Is the ground state in a magnetic field rotationally symmetric?

(a) A particle in the plane has H = −∇² − BL + B²r²/4 + v, with L its angular momentum, B = 10 and v = r/2 + 1/r². Let E(m) be its lowest energy with L = m. Without a field the ground state has m = 0. Prove or refute that it still has.
(b) As in (a), with v = r/2 + 16/r².

Bounds are rounded outwards (lower ones down, upper ones up). Differences and percentages come from the rounded numbers as printed.

(a) For ψ = rᵐe^(imθ)f(r) with m ≥ 0, f is a radial function in 2m + 2 dimensions with V = v + B²r²/4 − mB, and E(−m) = E(m) + 2mB.

For m = 5, V = 25r² + r/2 − 50 + 1/r². Take f = φ = r⁴ e^(−9r), so that f′/φ = 4/r − 9. Averaging over the normalized φ², ⟨rⁿ⁺¹⟩/⟨rⁿ⟩ = (n + 20)/18, so ⟨1/r²⟩ = 18/19, ⟨1/r⟩ = 18/19, ⟨r⟩ = 10/9 and ⟨r²⟩ = 35/27. Then
  kinetic = ⟨81 − 72/r + 16/r²⟩ = 81 − 1296/19 + 288/19 = 531/19
  potential = ⟨25r² + r/2 − 50 + 1/r²⟩ = 875/27 + 5/9 − 50 + 18/19 = −8254/513
and E(5) ≤ 531/19 − 8254/513 = 6083/513 < 11.86.

For m = 0, V = 25r² + r/2 + 1/r². For real W(r), integrating ‖ψ′ + Wψ‖² by parts gives H = A†A + U, with A = d/dr + W and U = V + div W − W², where div W = W′ + W/r (it is enough to treat ψ that vanish near r = 0). As A†A ≥ 0, E(0) ≥ inf U, and a number lies under U if the difference can be written with no negative term. With W = ar, U = (25 − a²)r² + r/2 + 2a + 1/r², and inf U is largest near a = 3.57. For W = 4r,
  div W = 8 and W² = 16r²
  U = 9r² + r/2 + 8 + 1/r²
  r²(U − 14) = 9r⁴ + r³/2 − 6r² + 1 = r(r − 7/12)²(9r + 11) + (181/48)(r − 1/2)² + r/36 + 11/192 ≥ 0
so E(0) ≥ 14.

So the claim is false. Uncertified, the levels for m = 0 to 5 are 20.297, 14.472, 12.747, 12.065, 11.724 and 11.531. The proved E(0) − E(5) ≥ 14 − 11.86 = 2.14 is 24% of the numerical difference.

(b) For m = 5, V = 25r² + r/2 − 50 + 16/r². Take f = φ = r⁸ e^(−12r), so that f′/φ = 8/r − 12. Averaging over the normalized φ², ⟨rⁿ⁺¹⟩/⟨rⁿ⟩ = (n + 28)/24, so ⟨1/r²⟩ = 32/39, ⟨1/r⟩ = 8/9, ⟨r⟩ = 7/6 and ⟨r²⟩ = 203/144. Then
  kinetic = ⟨144 − 192/r + 64/r²⟩ = 144 − 512/3 + 2048/39 = 336/13
  potential = ⟨25r² + r/2 − 50 + 16/r²⟩ = 5075/144 + 7/12 − 50 + 512/39 = −1957/1872
and E(5) ≤ 336/13 − 1957/1872 = 46427/1872 < 24.81.

For m = 0, V = 25r² + r/2 + 16/r². With W = ar, U = (25 − a²)r² + r/2 + 2a + 16/r², and inf U is largest near a = 1.22. For W = r,
  div W = 2 and W² = r²
  U = 24r² + r/2 + 2 + 16/r²
  r²(U − 83/2) = 24r⁴ + r³/2 − 79r²/2 + 16 = (r − 9/10)²(24r² + 437r/10 + 493/25) + 99r/1000 + 67/2500 ≥ 0
so E(0) ≥ 83/2 = 41.5.

So the claim is false. Uncertified, the levels for m = 0 to 5 are 50.487, 41.724, 35.232, 30.536, 27.134 and 24.629. The proved E(0) − E(5) ≥ 41.5 − 24.81 = 16.69 is 65% of the numerical difference.